The best order of 6 unequal line charges in a linear harmonic trap

6 classical particles move on the x axis: 1 of kind A (charge q = 1, trap energy 0.5x²), 1 of kind B (charge q = 2, trap energy x²), 2 of kind C (charge q = 4, trap energy 2x²) and 2 of kind D (charge q = 6, trap energy 3x²). A pair at distance r adds −qq′ ln r. Find the order in the ground state, and enclose its energy E₀.

Bounds, including the cost of other orders, are rounded outwards (lower ones down, upper ones up), and the closest rival's energy down and its slack up. Percentages come from the printed bounds.

Clusters first. Write each trap energy as kx²/2. The k total 23, so Lagrange's identity bounds the trap energy below by Σ_pairs kk′r²/46, and each pair can be minimized alone.
pair | number | energy | best r | minimum
AB | 1 | (1/23)r² − 2 ln r | 4.796 | −2.1355
AC | 2 | (2/23)r² − 4 ln r | 4.796 | −4.2710
AD | 2 | (3/23)r² − 6 ln r | 4.796 | −6.4065
BC | 2 | (4/23)r² − 8 ln r | 4.796 | −8.5420
BD | 2 | (6/23)r² − 12 ln r | 4.796 | −12.8130
CC | 1 | (8/23)r² − 16 ln r | 4.796 | −17.0840
CD | 4 | (12/23)r² − 24 ln r | 4.796 | −25.6259
DD | 1 | (18/23)r² − 36 ln r | 4.796 | −38.4389
So E₀ ≥ −224.23. The sum of a triple's three such pair energies has the minimum (certified as below) ACB −13.876 (×2), ADB −20.150 (×2), ACC −23.841 (×1), ADC −34.219 (×4), ADD −48.477 (×1), BCC −30.924 (×1), BDC −43.111 (×4), BDD −58.887 (×1), CDC −61.518 (×2), CDD −80.496 (×2). Each pair lies in 4 triples, and dividing the total by 4 gives E₀ ≥ −205.89. The 15 clusters of 4, divided by 6, give −192.65. The 6 clusters of 5, divided by 4, give −182.73.

In a fixed order each pair energy is convex in x′ − x, so it lies above its tangent at trial positions, a constant force qq′/r. The particles then decouple. With G the net force on one from the others, minimizing kx²/2 − Gx gives E ≥ E_trial − Σ (kx − G)²/(2k) for that whole order. Take ACDDCB at −5.5, −3.9, −1.5, 1.1, 3.4, 5.2. For each later particle, a row gives the distance, the pair energy and the force on that particle.
A₁ | 1.6, −1.88, 2.5 | 4, −8.3178, 1.5 | 6.6, −11.3224, 0.909 | 8.9, −8.7442, 0.449 | 10.7, −4.7405, 0.187
C₂ | 2.4, −21.0112, 10 | 5, −38.6265, 4.8 | 7.3, −31.806, 2.192 | 9.1, −17.6662, 0.879
D₃ | 2.6, −34.3984, 13.846 | 4.9, −38.1416, 4.898 | 6.7, −22.8253, 1.791
D₄ | 2.3, −19.9898, 10.435 | 4.1, −16.9318, 2.927
C₅ | 1.8, −4.7023, 4.444
particle | G | kx | slack
A₁ | −5.545 | −5.5 | 0.0010
C₂ | −15.371 | −15.6 | 0.0066
D₃ | −9.035 | −9 | 0.00010
D₄ | 6.193 | 6.6 | 0.014
C₅ | 13.53 | 13.6 | 0.00061
B₆ | 10.228 | 10.4 | 0.0074
The rows' pair energies sum to −35.0049 − 109.1099 − 95.3653 − 36.9216 − 4.7023, and the trap adds 106.0850. The minimum for ACDDCB is therefore in [−175.049, −175.019].

trial for ACDDCB | lower | upper | gap/(Σ_pairs qq′)
equal spacing 2.1 from −5.45, matched to the equilibrium | −181.3 | −171.7 | 4.6%
equilibrium rounded to 0.1 | −175.049 | −175.019 | 0.014%
equilibrium rounded to 0.01 | −175.0344 | −175.0330 | 0.00067%
equilibrium rounded to 0.001 | −175.0334352 | −175.0334277 | 3.6×10⁻⁶%
Here Σ_pairs qq′ = 210. Measured from the final upper bound, the cluster bounds leave 23%, 15%, 8.4% and 3.7%.

The closest rival, ACCDDB, taken at −5.5, −3.9, −1.9, 0.3, 2.9, 5.1, has the unbalanced forces −0.049, −0.033, −0.341, −0.488, 0.235, −0.025, so it can't go below its energy less its slack, −174.704 − 0.041 = −174.745. Certifying all 90 orders (up to reflection) at their equilibria, in interval arithmetic, took 0.1 s. The table has the lowest 14 and the highest two.
rank | order | spacings | E, at least
1 | ACDDCB | 1.62, 2.38, 2.58, 2.31, 1.78 | −175.0334298
2 | ACCDDB | 1.61, 1.98, 2.20, 2.64, 2.19 | −174.724
3 | ABCDDC | 1.13, 1.63, 2.25, 2.59, 2.49 | −174.708
4 | ABDDCC | 1.15, 2.02, 2.60, 2.23, 2.08 | −174.666
5 | ACDCDB | 1.62, 2.37, 2.19, 2.25, 2.18 | −174.648
6 | BCDDAC | 1.78, 2.31, 2.57, 1.62, 1.39 | −174.613
7 | BACDDC | 1.03, 1.33, 2.25, 2.59, 2.49 | −174.588
8 | ACDDBC | 1.62, 2.38, 2.57, 1.84, 1.63 | −174.565
9 | BADDCC | 1.06, 1.70, 2.60, 2.23, 2.08 | −174.561
10 | ADCDCB | 2.03, 2.30, 2.19, 2.30, 1.78 | −174.483
11 | ABDCDC | 1.14, 2.01, 2.22, 2.21, 2.48 | −174.475
12 | ADDCCB | 2.04, 2.69, 2.19, 1.92, 1.76 | −174.460
13 | BCADDC | 1.76, 1.27, 1.54, 2.58, 2.49 | −174.456
14 | ACBDDC | 1.60, 1.55, 1.80, 2.58, 2.49 | −174.436
89 | DBACCD | 1.86, 0.81, 1.13, 1.80, 2.34 | −171.85
90 | DCABCD | 2.32, 1.13, 0.78, 1.37, 2.32 | −171.68
The first equilibrium's energy is at most −175.0334297. So −175.0334298 ≤ E₀ ≤ −175.0334297, and the ground state is ACDDCB. Any inequivalent order costs at least 0.30 more, about 0.14% of Σ_pairs qq′.